Choosing N-representability conditions beyond P, Q and G: 8 electrons in 8 orbitals of the triplet [C]=CCN with its C3–N bond stretched to 2.60 Å

The triplet C₃H₅N (SMILES [C]=CCN, with its heavy atoms numbered from the left), with its C3–N bond stretched from 1.43 to 2.60 Å. Bond lengths in Å: C1–C2 1.28; C2–H5 1.10. We keep 8 electrons in 8 localized ROHF/6-31G orbitals of the triplet, and freeze the other 22. Filled in the mean field: 1 = σ(C2–H5), 2 = σ(C3–N), 3 = π(C1–C2). Half filled: 4 = sp(C1), 5 = p(C1). Empty: 6 = σ*(C3–N), 7 = π*(C1–C2), 8 = σ*(C2–H5).

H = Σ h_pq E_pq + ½ Σ (pq|rs)(E_pq E_rs − δ_qr E_ps), where E_pq = a_p†a_q + b_p†b_q, and a and b annihilate up and down electrons. Our bounds are for this finite model, defined by these rounded integrals, with h_pq = h_qp, (pq|rs) = (qp|rs) = (rs|pq) and all others zero. Repulsion integrals under 15 were replaced by their mean field. All energies are in millihartree.
h11 = −3077, h22 = −1877, h33 = −2796, h44 = −2699, h55 = −2591, h66 = −1820, h77 = −2546, h88 = −2178, h12 = −8, h13 = 3, h14 = 23, h15 = 72, h18 = −279, h23 = −4, h24 = −19, h25 = 33, h26 = −184, h27 = −110, h34 = 2, h35 = 1, h36 = −121, h37 = 48, h46 = −4, h48 = 6, h56 = 15, h57 = 1, h58 = −22, h67 = 57, h68 = −26, h78 = 7
(11|11) = 671, (11|22) = 197, (11|33) = 385, (11|44) = 265, (11|55) = 300, (11|66) = 224, (11|77) = 395, (11|88) = 629, (22|22) = 450, (22|33) = 189, (22|44) = 147, (22|55) = 163, (22|66) = 431, (22|77) = 189, (22|88) = 195, (33|33) = 453, (33|44) = 400, (33|55) = 403, (33|66) = 220, (33|77) = 464, (33|88) = 380, (44|44) = 653, (44|55) = 523, (44|66) = 163, (44|77) = 453, (44|88) = 268, (55|55) = 547, (55|66) = 185, (55|77) = 436, (55|88) = 299, (66|66) = 482, (66|77) = 217, (66|88) = 223, (77|77) = 500, (77|88) = 393, (88|88) = 638
(13|13) = 21, (15|15) = 22, (17|17) = 25, (18|18) = 153, (26|26) = 167, (34|34) = 25, (37|37) = 137, (45|45) = 61, (47|47) = 46, (57|57) = 16, (58|58) = 19, (78|78) = 18
(11|14) = 17, (11|15) = 57, (11|18) = 20, (11|26) = 41, (11|27) = 15, (11|36) = 32, (11|37) = −107, (11|58) = −39, (11|67) = −33, (22|18) = 15, (22|26) = −56, (22|27) = −34, (22|36) = −31, (22|37) = −29, (22|56) = −16, (33|15) = −17, (33|18) = 78, (33|26) = 46, (33|27) = 29, (33|36) = 37, (33|58) = 16, (33|67) = −21, (44|14) = −23, (44|15) = −45, (44|18) = 35, (44|23) = 23, (44|24) = 17, (44|25) = −15, (44|26) = 30, (44|27) = 39, (44|36) = 32, (44|37) = 122, (44|56) = 18, (44|58) = 52, (55|14) = −15, (55|15) = −47, (55|18) = 30, (55|23) = 18, (55|25) = −17, (55|26) = 36, (55|27) = 34, (55|36) = 30, (55|37) = 95, (55|56) = 18, (55|58) = 46, (66|18) = 27, (66|23) = −20, (66|26) = 22, (66|27) = −27, (66|36) = −37, (66|37) = −39, (77|15) = −19, (77|18) = 85, (77|26) = 41, (77|27) = 33, (77|36) = 39, (77|58) = 24, (77|67) = −20, (88|14) = 17, (88|15) = 53, (88|26) = 41, (88|27) = 15, (88|36) = 31, (88|37) = −105, (88|58) = −42, (88|67) = −33
(13|17) = −21, (13|78) = −17, (15|18) = −21, (15|37) = −27, (15|58) = −17, (17|38) = −16, (17|78) = 18, (18|37) = −42, (18|58) = 28, (23|26) = −20, (23|37) = 17, (26|27) = 18, (26|67) = −25, (34|47) = 29, (37|58) = 24, (37|67) = 22

How cheaply can we bound the energy E of the lowest triplet to within 15? The variational 2-RDM (two-electron reduced density matrix) lower bound, or bootstrap, is a semidefinite program. Its unknowns are the one- and two-body moments (expectation values), and it minimizes ⟨H⟩ under conditions that the true state meets. The moments that it finds, the minimizer, need not be those of any state. They can be taken real, and averaged over spin rotations. For an open shell, averaging over rotations makes the program smaller but the bound weaker. We start with the sum rules ⟨N⟩ = 8, ⟨E_pq N⟩ = 8⟨E_pq⟩ and ⟨S²⟩ = 2, and with ⟨O†O⟩ ≥ 0 for every O that removes two electrons (the P condition), adds two (Q) or moves one (G). At each step we try further conditions, going on to larger ones, up to a limit, if none gains much. We shortlist them by their results, and from that list keep the cheapest that meets the target, or else the cheapest that gains at least three quarters as much as the best.

For orbital 1, say, α1 = a1†a1, β1 = b1†b1, α1′ = 1 − α1, n1 = E11, m1 = 2 − n1, q1 = n1 − 1, S1 is its spin, and z1, s1 and d1 project on zero, single and double occupation. A configuration lists the number of electrons in each orbital. The upper bound comes from a truncated configuration-interaction (CI) trial state, here CI with a fixed number of electrons in each group of orbitals (2 in {1,8}, 2 in {2,6}, 2 in {3,7}, 1 in {4}, 1 in {5}), at −12508.18. Its main configurations, with their weights rounded down, are 22211000 83.2%, 20211200 10.0%, 22011020 2.9%, 22111010 1.4%, 21211100 0.71%, 02211002 0.59%. We build several such states with the help of full CI, which is affordable here, and pick one with a small error. Full CI also guides the search, by showing how much is left to gain. Numbers are computed in floating point unless they are called proved. Proved bounds are rounded outwards. Unproved energies and gains can be off by 1 in their last digit, as we round them so that they add up. Working uses the printed numbers, an expectation value given without working uses the unrounded moments, and a 0 may be a small number rounded.

Step 1. P, Q and G give −12553.02, which leaves a gap of 44.84. We show a few of the moments, rounded, in units of 10⁻³. We mostly pick ones that differ a lot from the trial state's, or that a test below depends on.
moment | meaning | trial state | minimizer
d6 | σ*(C3–N) doubly occupied | 107 | 131
q4 | excess electrons in sp(C1) | 0 | 497
s4 | sp(C1) singly occupied | 1000 | 454
S2·S4 | spin correlation of σ(C3–N) and sp(C1) | 0 | 93
S4·S6 | spin correlation of sp(C1) and σ*(C3–N) | 0 | 90
E76 | an electron from σ*(C3–N) to π*(C1–C2) | 0 | 69
E54² | a pair from sp(C1) to p(C1) | 0 | −182
Against the trial state, the minimizer changes the terms of H that move no electrons by +54.5. Among the others, it saves most on moving a pair from sp(C1) to p(C1) (−11.1), then an electron from σ*(C3–N) to π*(C1–C2) (−9.7), then an electron from π(C1–C2) to σ*(C3–N) (−9.0).

To find the numbered tests, we scan thousands of simple inequalities at the minimizer, and pick a few that it breaks, favouring short ones with a large estimated gain.

(1) The spin of sp(C1) can couple to σ*(C3–N) only while that holds one electron, and S4·S6 is −¾ in a singlet and ¼ in a triplet. So S4·S6 ≤ ¼ s6.
⟨¼ s6 − S4·S6⟩ = ¼(145) − 90 ≈ −54, which is impossible. The trial state gives 1.9.

(2) While sp(C1) holds one electron, the other orbitals have spin ½ or 3/2, to make 1 in all. Then S4·S = ½(S² + S4² − (S − S4)²) is 1 or −½. So S4·S ≤ s4.
⟨S4·S⟩ = ⟨¾ s4 + S1·S4 + S2·S4 + S3·S4 + S4·S5 + S4·S6 + S4·S7 + S4·S8⟩ = ¾(454) + 2 + 93 + 10 + 116 + 90 + 3 + 3 = 657.5
⟨s4 − S4·S⟩ = 454 − 657.5 = −203.5, which is impossible. The trial state gives 18.

(3) Let T = S1 + S4, the spin of σ(C2–H5) and sp(C1), and R = S − T. They must couple to spin 1, so T·S = ½(S² + T² − R²) is 0 if T² = 0, and otherwise has these ranges: T² = ¾, −½ to 1; T² = 2, −1 to 2. So 4 T² − 3 T·S ≥ 0.
⟨T²⟩ = ⟨¾ s1 + ¾ s4 + 2 S1·S4⟩ = ¾(4) + ¾(454) + 2(2) = 347.5
⟨T·R⟩ = ⟨S1·S2 + S1·S3 + S1·S5 + S1·S6 + S1·S7 + S1·S8 + S2·S4 + S3·S4 + S4·S5 + S4·S6 + S4·S7 + S4·S8⟩ = 3 + (−2) + (−8) + (−1) + 1 + (−1) + 93 + 10 + 116 + 90 + 3 + 3 = 307
With T·S = T² + T·R, ⟨4 T² − 3 T·S⟩ = ⟨T² − 3 T·R⟩ = 347.5 − 3(307) = −573.5, which is impossible. The trial state gives 62.

Erdahl's T1 condition is ⟨O†O + OO†⟩ ≥ 0 for any sum O of products of three annihilators. The three-body terms cancel. T2 is like T1, but for products of a creator followed by two annihilators. Braces limit O to some orbitals. Three sets in braces give the orbitals for each of O's three factors. Doublet or quartet limits O to that spin. We can ask that a few orbitals have a positive reduced density matrix, with only the electron numbers and spins that the other orbitals can complete. Its higher moments are new unknowns, shared with any other condition on those orbitals.
A condition's cost is its number of Lagrange multipliers: one for an equation or inequality, and r(r + 1)/2 for each spin block with r rows, which makes 6304 for P, Q and G. Its least eigenvalue is that of its matrix at the current minimizer, in the moments' units, with a row for each distinct product of operators. Its gain is the rise in the bound when we add it and solve again. A density matrix has a row for each allowed state. Higher moments are chosen to make the least eigenvalue as large as possible, even where kept conditions share them.
To search for good orbitals for a type of condition, we estimate the gains of many choices, solve with up to three of the most promising, and list the best. Other candidates may just take the orbitals of a numbered test. In all we solve with 12 conditions, and list 9.
condition | cost | least eigenvalue | gain
(3) alone | 1 | – | 5.14
(1) alone | 1 | – | 1.52
(2) for every choice of orbitals | 8 | – | 8.03
(3) for every choice of orbitals | 28 | – | 9.00
(1) for every choice of orbitals | 56 | – | 2.55
density matrices of {2,4,6}, {2,5,6}, {3,4,6} and {3,4,7} | 420 | −7.2 | 7.98
quartet T2 on {2,3,6,7}†{1,3,6,7}{2,3,6,7} | 820 | −23 | 1.98
T1 on {2,3,4,6,7} | 875 | −80 | 10.81
density matrix of {2,3,4,7} | 943 | −1.7 | 7.78
We keep (3) for every choice of orbitals, and the gap falls to 35.84.

Step 2.
moment | meaning | trial state | minimizer
q4 | excess electrons in sp(C1) | 0 | 224
s4 | sp(C1) singly occupied | 1000 | 754
z1 | σ(C2–H5) empty | 7 | 15
m1n8 | holes in σ(C2–H5) times electrons in σ*(C2–H5) | 32 | 57
E73 | an electron from π(C1–C2) to π*(C1–C2) | 11 | −20

(4) X = α5 + α8 − α1′ takes integer values, so X(X − 1) ≥ 0.
⟨½X(X − 1)⟩ = ⟨α1′ − α1′α5 − α1′α8 + α5α8⟩ = 17 − 13 − 14 + 3 = −7, which is impossible. The trial state gives 0.4.

(5) W = 2 S1·S5 + S1·S3 vanishes unless σ(C2–H5) has an unpaired electron. If only orbital 5 has one too, W ≥ −3/2, and if only 3 has, W ≥ −¾. If both have, W is ¾ in the quartet and −¾ ± ½√3 in the doublets. So, rounding down, W ≥ −(13/8) s1.
⟨(13/8) s1 + 2 S1·S5 + S1·S3⟩ = (13/8)(4) + 2(−11) + (−3) = −18.5, which is impossible. The trial state gives 2.4.

We solve with 12 conditions, and list 8.
condition | cost | least eigenvalue | gain
(5) alone | 1 | – | 0.39
(4) for every choice of orbitals | 56 | – | 0.91
density matrix of {1,3,5} | 105 | −0.52 | 0.60
quartet T2 on {1,3,7,8}†{1,5,8}{3,5,8} | 300 | −7.0 | 2.06
density matrices of {1,5,7}, {1,5,8}, {3,4,7} and {4,5,7} | 420 | −1.8 | 5.71
T1 on {2,3,4,6,7} | 875 | −27 | 7.08
density matrix of {3,4,6,7} | 943 | −0.55 | 6.23
doublet T1 on {4,7}{2,3,5,7}{2,3,4,5,6} | 1128 | −34 | 7.44
We keep the density matrices of {1,5,7}, {1,5,8}, {3,4,7} and {4,5,7}, and the gap falls to 30.13.

Step 3.
moment | meaning | trial state | minimizer
q4 | excess electrons in sp(C1) | 0 | 214
s4 | sp(C1) singly occupied | 1000 | 764
m1n8 | holes in σ(C2–H5) times electrons in σ*(C2–H5) | 32 | 55
E73 | an electron from π(C1–C2) to π*(C1–C2) | 11 | −16
E63E32 | electrons from π(C1–C2) to σ*(C3–N) and from σ(C3–N) to π(C1–C2) | 4 | 86

(6) This tests the amplitude for moving a pair from σ(C2–H5) to π*(C1–C2) with the T2 operators u = b7†a1a8, v = b3†a1a8 and w = b1†a7a8, writing (u,v) for ⟨u†v + vu†⟩.
(u,u) = ⟨α1β7′α8 + α1′β7α8′⟩ = ⟨α8 + α1′β7 − α1′α8 − β7α8⟩ = 16 + 8 − 14 − 9 = 1
(v,v) = ⟨α1β3′α8 + α1′β3α8′⟩ = ⟨α1′ − α1′β3′ − α1′α8 + β3′α8⟩ = 17 − 9 − 14 + 7 = 1
(w,w) = ⟨β1′α7α8 + β1α7′α8′⟩ = ⟨1 − β1′ − α7 − α8 + β1′α7 + β1′α8 + α7α8⟩ = 1000 − 17 − 67 − 16 + 8 + 14 + 6 = 928
(u,v) = ⟨b7†b3α1′ − b7†b3α8⟩ = −2 − 1 = −3
(u,w) = ⟨−a7†b7†b1a1⟩ = 46
(v,w) = ⟨−a7†b3†b1a1⟩ = −2
For O = 20u + 15v − w, (O,O) = 400(1) + 225(1) + 928 + 600(−3) − 40(46) − 30(−2) = −2027, which is impossible. The trial state gives 1160.

(7) This tests the amplitude for moving an electron from σ(C3–N) to σ*(C3–N) with the T1 operators u = b2a3a7, v = b3a6a7, w = b2a6a7 and x = a3b3a7.
(u,u) = ⟨β2α3α7 + β2′α3′α7′⟩ = ⟨α7 + β2′α3′ − β2′α7 − α3′α7⟩ = 67 + 31 − 26 − 53 = 19
(v,v) = ⟨β3α6α7 + β3′α6′α7′⟩ = ⟨β3′ − β3′α6 − β3′α7 + α6α7⟩ = 82 − 26 − 51 + 25 = 30
(w,w) = ⟨β2α6α7 + β2′α6′α7′⟩ = ⟨β2′ − β2′α6 − β2′α7 + α6α7⟩ = 216 − 161 − 26 + 25 = 54
(x,x) = ⟨α3β3α7 + α3′β3′α7′⟩ = ⟨α7 + α3′β3′ − α3′α7 − β3′α7⟩ = 67 + 41 − 53 − 51 = 4
(u,v) = ⟨a6†b3†b2a3⟩ = 27
(u,w) = ⟨−a6†a3β2′ + a6†a3α7⟩ = −(−14) + (−6) = 8
(u,x) = ⟨b3†b2α3′ − b3†b2α7⟩ = 1 − 4 = −3
(v,w) = ⟨−b3†b2 + b3†b2α6 + b3†b2α7⟩ = −(−42) + (−7) + 4 = 39
(v,x) = ⟨a6†a3β3′ − a6†a3α7⟩ = −2 − (−6) = 4
(w,x) = ⟨−a6†b2†b3a3⟩ = 0
For O = 2u − 2v + w + x, (O,O) = 4(19) + 4(30) + 54 + 4 − 8(27) + 4(8) + 4(−3) − 4(39) − 4(4) + 2(0) = −114, which is impossible. The trial state gives 41.

Three-positivity is ⟨O†O⟩ ≥ 0 for every O with terms of degree one and three, with the three-body moments as new unknowns.
We solve with 14 conditions, and list 10.
condition | cost | least eigenvalue | gain
(6) with any coefficients | 6 | −3.0 | 0.33
T1 on {7}{3,6}{2,3,6} | 42 | −14 | 0.86
T1 on {2,3,6,7} | 220 | −23 | 3.43
density matrices of {1,7,8}, {2,3,6}, {2,6,7} and {4,5,6} | 420 | −3.0 | 3.14
density matrix of {2,3,6,7} | 943 | −0.55 | 6.44
density matrix of {1,3,7,8} | 943 | −0.15 | 2.48
three-positivity on {2,6,7} | 1094 | −5.6 | 0.90
doublet T1 on {4,7}{2,3,5,7}{2,3,4,5,6} | 1128 | −33 | 3.89
doublet T1 on {2,3,4}{4,6,7}{3,4,5,6,7} | 1275 | −38 | 4.26
quartet T2 on {2,3,4,5,6,7}†{3,6,7}{2,4,6,7} | 1485 | −24 | 2.22
We keep the density matrix of {2,3,6,7}, and the gap falls to 23.69.

Step 4.
moment | meaning | trial state | minimizer
d8 | σ*(C2–H5) doubly occupied | 7 | 12
q4 | excess electrons in sp(C1) | 0 | 136
s4 | sp(C1) singly occupied | 1000 | 851
S2·S8 | spin correlation of σ(C3–N) and σ*(C2–H5) | 0 | 5
E73 | an electron from π(C1–C2) to π*(C1–C2) | 11 | −3
Against the trial state, the minimizer changes the terms of H that move no electrons by +44.2. Among the others, it saves most on moving an electron from π(C1–C2) to π*(C1–C2) (−7.2), then an electron from p(C1) to σ*(C3–N) (−6.8), then an electron from σ*(C3–N) to π*(C1–C2) (−6.7).

(8) The spin of σ(C3–N) can couple to σ*(C2–H5) only while that holds one electron. So S2·S8 ≤ ¼ s8.
⟨¼ s8 − S2·S8⟩ = ¼(6) − 5 = −3.5, which is impossible. The trial state gives 0.8. Mixing in 3.5/4.3 ≈ 81% of the trial state would repair it, so alone it can close at most that much of the gap.

We solve with 18 conditions, and list 12. From a long list like this one we also drop some at random, but never the best of all.
condition | cost | least eigenvalue | gain
(8) alone | 1 | – | 0.04
density matrix of {2,8} | 15 | −1.8 | 0.04
doublet T1 on {2,5}{3,4,6}{4,5,6} | 325 | −41 | 0.72
density matrices of {1,4,5}, {1,7,8}, {2,5,6} and {4,5,6} | 420 | −4.0 | 1.92
quartet T2 on {1,3,4,5,6,7,8}†{1,7,8}{3,7,8} | 903 | −6.0 | 0.88
density matrix of {1,3,7,8} | 943 | −0.14 | 2.07
doublet T1 on {2,3,4}{4,6,7}{3,4,5,6,7} | 1275 | −38 | 1.03
density matrices of {1,3,7,8} and {1,5,7,8} | 1886 | −0.15 | 2.95
T1 on {1,3,5,6,7,8} | 2695 | −13 | 3.03
three-positivity on {1,3,7,8} | 5732 | −5.7 | 1.71
T1 on {1,3,4,5,6,7,8} | 6958 | −19 | 4.68
T2 on {2,3,4,5,6,7}†{2,4,5}{2,4,5,6,7} | 9486 | −46 | 1.35
We keep T1 on {1,3,4,5,6,7,8}, and the gap falls to 19.01.

Step 5. The unit is now 10⁻⁴.
moment | meaning | trial state | minimizer
q4 | excess electrons in sp(C1) | 0 | 1111
s4 | sp(C1) singly occupied | 10000 | 8781
m2n6 | holes in σ(C3–N) times electrons in σ*(C3–N) | 4354 | 5438
m2n8 | holes in σ(C3–N) times electrons in σ*(C2–H5) | 40 | 243
E73 | an electron from π(C1–C2) to π*(C1–C2) | 109 | 36

(9) This tests the amplitude for moving an electron from sp(C1) to p(C1) with the T1 operators u = a2a4b6, v = a2b4a6, w = a2b5a6 and x = a5b5a6.
(u,u) = ⟨α2α4β6 + α2′α4′β6′⟩ = ⟨α2′ − α2′α4 − α2′β6 + α4β6⟩ = 102
(v,v) = ⟨α2β4α6 + α2′β4′α6′⟩ = ⟨α2′ − α2′β4 − α2′α6 + β4α6⟩ = 118
(w,w) = ⟨α2β5α6 + α2′β5′α6′⟩ = ⟨α2′ − α2′β5 − α2′α6 + β5α6⟩ = 230
(x,x) = ⟨α5β5α6 + α5′β5′α6′⟩ = ⟨1 − α5 − β5 − α6 + α5β5 + α5α6 + β5α6⟩ = 226
(u,v) = ⟨−a4†b6†b4a6⟩ = 162
(u,w) = ⟨−a6†b5†b6a4⟩ = 181
(u,x) = 0
(v,w) = ⟨−b5†b4α2′ + b5†b4α6⟩ = −124
(v,x) = ⟨a5†b5†b4a2⟩ = 179
(w,x) = ⟨−a5†a2 + a5†a2β5 + a5†a2α6⟩ = 109
For O = 3u − 3v − 2w + 2x, (O,O) = 9(102) + 9(118) + 4(230) + 4(226) − 18(162) − 12(181) + 12(0) + 12(−124) − 12(179) − 8(109) = −5792, which is impossible. The trial state gives 345.

(10) X = α1′ + β2′ − α8 takes integer values, so X(X − 1) ≥ 0.
⟨½X(X − 1)⟩ = ⟨α8 + α1′β2′ − α1′α8 − β2′α8⟩ = 132 + 31 − 110 − 75 = −22, which is impossible. The trial state gives 7.2.

T2′ extends T2 by letting each of its two squares add its own single annihilators, on any of the same orbitals, to O.
We solve with 14 conditions, and list 11.
condition | cost | least eigenvalue | gain
T1 on {6}{2,5}{4,5} | 34 | −314 | 0.12
(10) for every choice of orbitals | 168 | – | 0.04
density matrix of {2,4,5,6} | 943 | −9.2 | 2.32
T1 on {1,3,5,6,7,8} | 2695 | 0.11 | 0.00
three-positivity on {2,4,5,6} | 5732 | −215 | 1.92
T1 on {1,2,3,4,5,6,7} | 6958 | −422 | 1.82
T2′ on {2,3,4,5,6} | 10455 | −482 | 1.43
T2 on {2,3,4,5,6,7}†{2,5,6}{3,4,5,6,7} | 14874 | −421 | 1.56
all of T1 | 15792 | −430 | 2.85
three-positivity on {2,3,4,5,6} | 21330 | −267 | 2.46
T2′ on {1,2,3,4,5,6}†{4,5,6,7}{1,2,3,5,6,7} | 36762 | −520 | 2.56
The last addition has cut the gain of T1 on {1,3,5,6,7,8} from 3.03 to 0.00. We keep the density matrix of {2,4,5,6}, and the gap falls to 16.69.

Step 6.
moment | meaning | trial state | minimizer
q4 | excess electrons in sp(C1) | 0 | 1107
s4 | sp(C1) singly occupied | 10000 | 8805
S2·S4 | spin correlation of σ(C3–N) and sp(C1) | 0 | 138
S2·S6 | spin correlation of σ(C3–N) and σ*(C3–N) | −58 | 109
E76 | an electron from σ*(C3–N) to π*(C1–C2) | 0 | 518

(11) While σ(C3–N) holds one electron, the other orbitals have spin ½ or 3/2, to make 1 in all. Then S2·S = ½(S² + S2² − (S − S2)²) is 1 or −½. So S2·S ≤ s2.
⟨S2·S⟩ = ⟨¾ s2 + S1·S2 + S2·S3 + S2·S4 + S2·S5 + S2·S6 + S2·S7 + S2·S8⟩ = ¾(945) + 41 + (−41) + 138 + 101 + 109 + (−11) + 42 ≈ 1088
⟨s2 − S2·S⟩ = 945 − 1088 = −143, which is impossible. The trial state gives 77. So alone it can close at most 143/220 ≈ 65% of the gap.

We solve with 6 conditions, and list 5.
condition | cost | least eigenvalue | gain
(11) alone | 1 | – | 0.15
(11) for every choice of orbitals | 8 | – | 0.18
density matrix of {1,2,5,6} | 943 | −1.9 | 0.26
doublet T1 | 14196 | −199 | 1.49
all of T1 | 15792 | −199 | 1.52
We keep doublet T1, and the gap falls to 15.20.

In one more step we solve with 3 conditions, but the one that we would keep narrows the gap by only 1%. We stop without it.

These six additions cost 23488, and fall short of the target. Leaving out each addition in turn would lose 3.91, 0.86, 1.06, 0.28, 1.00 and 1.49. For comparison, P, Q and G would leave 21.29 with all of T1 at a cost of 15792, or 15.80 with all of T2′ at a cost of 164856.

For the member of the multiplet with Sz = S, which S₊ annihilates, instead of the average over rotations, P, Q and G alone would cost 18200 and leave an energy gap of 21.14.

For the conditions that we kept, the Lagrange multipliers write H as a constant plus terms with nonnegative expectation values (a sum-of-squares certificate, too long to print). Rounding them and the trial state, checking in exact arithmetic and rounding the result outwards proves −12523.39 ≤ E ≤ −12508.17.
Evaluating the certificate in the trial state shows where the remaining gap is, rounded so as to add up: 0.62 in P, 1.65 in Q, 4.86 in G, 0.32 in (3) for every choice of orbitals, 0.59 in the density matrices of {1,5,7}, {1,5,8}, {3,4,7} and {4,5,7}, 1.67 in the density matrix of {2,3,6,7}, 0.43 in T1 on {1,3,4,5,6,7,8}, 0.24 in the density matrix of {2,4,5,6} and 4.82 in doublet T1. Full CI gives −12517.23, so 9.05 of the gap is the trial state's own error.